An acceptor in a spherical valence band without spin–orbit coupling under uniaxial strain

The Luttinger parameters are γ₁ = 1 and γ₂ = γ₃ = 0.1. With spin-1 matrices J, in effective atomic units, H = 0.7p² − 0.3(p·J)² − 0.05J_z² − 1/r. Enclose E, the lowest level with F_z = L_z + J_z = 1 and odd parity, in the 3D continuum.

Bounds are rounded outwards (lower ones down, upper ones up). Gaps and percentages come from the printed numbers.

The bands' inverse masses are 0.8 and 1.4. At p = 0 the states J_z = 1, 0, −1 have energies −0.05, 0 and −0.05, so the lowest edge is E₀ = −0.05. The kinetic energy is ½p·Gp for a 9×9 matrix G, whose symmetric choice has eigenvalues 0.5 (×3), 1.1 (×5) and 2. The momenta commute, so 0.3iε_abc J_c can be added to G_ab for free, which makes them 0.8 (×8) and 2.6.

The kinetic energy is at least 0.4p², and the sector's lowest Coulomb level has n = 2, so E ≥ −1/(2·0.8·2²) − 0.05 ≥ −0.2063. From above, the trial function r e^(−λr) with nℓ, m, spin = 2p, 0, 1 has ⟨H⟩ = 0.46λ² − 0.5λ − 0.05, and λ = 0.54 gives E ≤ −0.1858.

To prove E ≥ ε, show that H − ε has no negative eigenvalue. For a share t of the kinetic energy, write H − ε = [t(p² + λ²)/2 − 1/r] + W. The bracket is diagonal in the Sturmians, which are Coulomb functions with the common exponent λ and ⟨1/r⟩ = 1. Its entries are tλn − 1, with n = radial nodes + ℓ + 1, so only the first few are negative. W is a sum of squares ‖Xψ‖². Projecting each Xψ on a few Sturmians can only lower it, and leaves a finite matrix (Bazley–Fox).

Take t = 0.79, λ = 0.64 and ε = −0.2118, so that W = ½p·(G − 0.79)p + diag(0.000008, 0.050008, 0.000008). Drop the last term, which is positive. Let c₁ to c₉ be ψ's coefficients on (nℓ, m, spin) = (2p, 1, 0), (2p, 0, 1), (3p, 1, 0), (3p, 0, 1), (4p, 1, 0), (4p, 0, 1), (4f, 2, −1), (4f, 1, 0), (4f, 0, 1). The bracket is nonnegative on all others, and on these it gives
  0.0112c₁² + 0.0112c₂² + 0.5168c₃² + 0.5168c₄² + 1.0224c₅² + 1.0224c₆² + 1.0224c₇² + 1.0224c₈² + 1.0224c₉².
Projected on n ≤ 3, the term in p·(G − t)p adds
  0.06969(c₁ + (45/49)c₂ + 0.01531c₃ − 0.3065c₅ − (9√10/98)c₆ + (45√3/49)c₇ − (18√15/49)c₈ + (27√10/98)c₉)²
  + 0.01091(c₂ − 0.08976c₃ + 0.09774c₄ − 0.05677c₅ − 0.2544c₆ + (45√3/94)c₇ − (9√15/47)c₈ + 0.4542c₉)²
  + 0.003096(c₃ + (3/97)c₄ + (√10/5)c₅ + 0.01956c₆ − (16√3/97)c₇ + 0.2555c₈ − 0.1565c₉)²
  + 0.003093(c₄ + (√10/5)c₆ − (4√3/25)c₇ + (8√15/125)c₈ − (6√10/125)c₉)²
  + 0.001600(c₅)²
  + 0.001600(c₆)²
  + 0.01248(c₇ − (16√5/65)c₈ + (4√30/65)c₉)²
  + 0.007163(c₈ − (8√6/97)c₉)²
  + 0.005394(c₉)².
The sum has the diagonal 0.0809, 0.0809, 0.520, 0.520, 1.03, 1.03, 1.22, 1.18, 1.08. Eliminating c₉ down to c₁ gives the pivots 1.08, 1.17, 1.19, 1.03, 1.03, 0.520, 0.520, 0.062, 0.029. With no negative pivots, E ≥ −0.2118.

Now every square is projected on n ≤ N + 1 and ℓ ≤ max ℓ + 1. The upper bound is Rayleigh–Ritz's on n ≤ N, with its own λ, and both are checked in interval arithmetic.
N | max ℓ | functions | λ | t | lower | upper | gap/binding | seconds, given λ
2 | 1 | 2 | 0.6 | 0.798 | −0.19661 | −0.1924 | 0.029 | 0.1
3 | 2 | 4 | 0.6 | 0.798 | −0.19606 | −0.1935 | 0.018 | 0.2
4 | 3 | 9 | 0.6 | 0.798 | −0.195913 | −0.19566 | 0.0017 | 0.1
6 | 5 | 22 | 0.6 | 0.798 | −0.195856 | −0.1958346 | 1.5e-4 | 0.2
8 | 6 | 38 | 0.6 | 0.798 | −0.1958444 | −0.1958381 | 4.3e-5 | 0.1
11 | 7 | 74 | 0.6 | 0.798 | −0.1958406 | −0.19583899 | 1.1e-5 | 0.2
15 | 8 | 118 | 0.6 | 0.798 | −0.19583947 | −0.195839086 | 2.6e-6 | 0.2
21 | 9 | 220 | 0.6 | 0.798 | −0.195839178 | −0.195839095 | 5.7e-7 | 0.4
The binding energy obeys 0.145839095 ≤ E₀ − E ≤ 0.145839178, and relative gaps use its lower end. The earlier lower bounds fall short of the best upper one by 7.2% (heaviest mass) and 11% (the worked projection).

Keeping only the lowest angular momenta, at N = 11 and the same λ, with t searched afresh:
max ℓ | its weight in ψ at N = 21 (uncertified) | lower | upper
1 | 0.9893 | −0.19606 | −0.1935
3 | 0.0106 | −0.1958407 | −0.1958378
5 | 4.1e-6 | −0.1958406 | −0.19583899

The best Ritz function's moments (uncertified), with the first trial's in brackets, are ⟨1/r⟩ ≈ 0.298 (0.270), ⟨r⟩ ≈ 4.21 (4.63), ⟨p²⟩ ≈ 0.362 (0.292), ⟨J_z⟩ ≈ 0.920 (1.00) and ⟨J_z²⟩ ≈ 0.932 (1.00).

Other levels, bounded the same way:
sector | level | lower | upper | level − E ≥ | ≤
F_z = 1, even | 1 | −0.58191 | −0.58188 | −0.38608 | −0.38604
F_z = 0, even | 1 | −0.53306 | −0.53303 | −0.33723 | −0.33719
F_z = 0, odd | 1 | −0.20626 | −0.20624 | −0.01043 | −0.01040

Varying the coefficient of J_z²:
coefficient of J_z² | E₀ | binding at least | at most
0 | 0 | 0.15624 | 0.15626
−0.025 | −0.025 | 0.14852 | 0.14854
−0.05 | −0.05 | 0.14583 | 0.14584
−0.1 | −0.1 | 0.14386 | 0.14388
−0.2 | −0.2 | 0.14251 | 0.14253